Exact dimer ground states of a spin-½ chain with two dimers per cell

Each cell n ∈ ℤ has spins aₙ, bₙ, cₙ and dₙ of length ½ (ħ = 1), in that order. With Tₙ = aₙ + bₙ and Uₙ = cₙ + dₙ,

H = D + λV, D = Σₙ [0.5 Tₙ² + 0.5 Uₙ²], V = Σₙ [cₙ·Tₙ + bₙ·Uₙ − aₙ₊₁·Uₙ].

Singlets on these dimers have energy 0. Bracket the range −λ₋ ≤ λ ≤ λ₊ in which no state is lower.

Bounds are rounded outwards (lower ones down, upper ones up), but values after ≈ are rounded to the nearest. Percentages come from the printed bounds.

If C is a spin, or a sum of spins, outside a dimer of total spin T, and has length at most ℓ, then −r T²/2 ≤ C·T ≤ ℓ T²/2, with r = 1 for ℓ = ½ and ℓ + 1 otherwise, the triplet being the worst case. H ≥ 0 as long as each dimer's term in D pays for its terms in λV.

For λ > 0, the terms of V, grouped by dimer, obey cₙ·Tₙ ≥ −Tₙ²/2 and bₙ·Uₙ − aₙ₊₁·Uₙ ≥ −(1 + 1/2) Uₙ²/2, so λ₊ ≥ 2/3. H is also the sum of the translates of

0.5 T₁² + 0.5 U₁² + λ[c₁·T₁ + b₁·U₁ − a₂·U₁],

which on a₁…a₂ first turns negative at |λ| = 0.8338 for total spin ½ and 0.8219 for 3/2 (and no sooner for any other), so λ₊ ≥ 0.821.

Any state with ⟨λV⟩ < 0 wins once |λ| > ⟨D⟩/|⟨V⟩|. Trial states that gained little or nothing are left out. As a product state that repeats every cell, couple b₁ with c₁ to a singlet, so that ⟨b₁·c₁⟩ = −3/4; point a₁, d₁ up. Per cell this has ⟨D⟩ = 3/2 and ⟨V⟩ = −7/4, so λ₊ ≤ 6/7 ≈ 0.8571. The best state of a finite run, with singlets elsewhere, gives λ₊ ≤ 0.8535 on a₁…d₃ (total spin 2). Matrix-product states of bond dimension χ give λ₊ ≤ 1.7952/2.1432 ≤ 0.8377 (χ = 4) and 1.4673/1.7801 ≤ 0.8243 (χ = 8). Sharing each term among its copies in a cluster, equally or optimally, gives these lower bounds on λ₊:

best cluster tried of each length | equal shares | optimized | short of 0.8243 by | time
a₁…a₂ | 0.8219 | 0.8219 | 0.29% | 0.03 s
d₁…a₃ | 0.8219 | 0.8219 | 0.29% | 0.02 s
a₁…c₂ | 0.802 | 0.8220 | 0.28% | 0.03 s
a₁…d₂ | 0.744 | 0.8221 | 0.27% | 0.05 s
a₁…a₃ | 0.8219 | 0.8233 | 0.12% | 0.08 s
d₁…a₄ | 0.8219 | 0.8233 | 0.12% | 0.1 s
a₁…c₃ | 0.810 | 0.8233 | 0.12% | 0.6 s
a₁…d₃ | 0.777 | 0.8233 | 0.12% | 3 s

So 0.8233 ≤ λ₊ ≤ 0.8243. The lower bound comes from the row a₁…a₃, and the upper from the state with χ = 8, by separate certificates that are not printed.

For λ < 0, the terms of −V, grouped by dimer, obey −cₙ·Tₙ ≥ −(1/2) Tₙ²/2 and aₙ₊₁·Uₙ − bₙ·Uₙ ≥ −(1 + 1/2) Uₙ²/2, so λ₋ ≥ 2/3. H is also the sum of the translates of

0.5 T₂² + 0.5 U₁² + λ[c₂·T₂ + b₁·U₁ − a₂·U₁],

which on b₁…c₂ first turns negative at |λ| = 1.0402 for total spin 0, 0.9607 for 1, 0.9520 for 2 and 4.0000 for 3, so λ₋ ≥ 0.952.

As a product state that repeats every cell, couple c₁ + d₁ (spin 1) with a₂ to total spin ½, pointing up, so that, for example, ⟨c₁·a₂⟩ = −1/2, ⟨cᶻ₁⟩ = 1/3 and ⟨aᶻ₂⟩ = −1/6; point b₁ up. Per cell this has ⟨D⟩ = 5/3 and ⟨V⟩ = 13/9, so λ₋ ≤ 15/13 ≈ 1.1538. Finite runs give λ₋ ≤ 1.1394 on a₁…d₂ (total spin 1), 1.0816 on a₁…b₃ (2) and 1.0580 on a₁…d₃ (2). Matrix-product states give λ₋ ≤ 1.5493/1.5618 ≤ 0.992 (χ = 4) and 1.4833/1.5034 ≤ 0.9867 (χ = 8). Clusters give these lower bounds on λ₋:

best cluster tried of each length | equal shares | optimized | short of 0.9867 by | time
a₁…a₂ | 0.827 | 0.827 | 16% | 0.01 s
b₁…c₂ | 0.952 | 0.952 | 3.5% | 0.02 s
a₁…c₂ | 0.937 | 0.963 | 2.4% | 0.02 s
a₁…d₂ | 0.6949 | 0.970 | 1.7% | 0.04 s
c₁…c₃ | 0.847 | 0.9759 | 1.1% | 0.08 s
b₁…c₃ | 0.967 | 0.9779 | 0.89% | 0.1 s
a₁…c₃ | 0.951 | 0.9819 | 0.49% | 0.5 s
d₁…c₄ | 0.951 | 0.9819 | 0.49% | 3 s

So 0.9819 ≤ λ₋ ≤ 0.9867. The lower bound comes from the row a₁…c₃, and the upper from the state with χ = 8, by separate certificates that are not printed.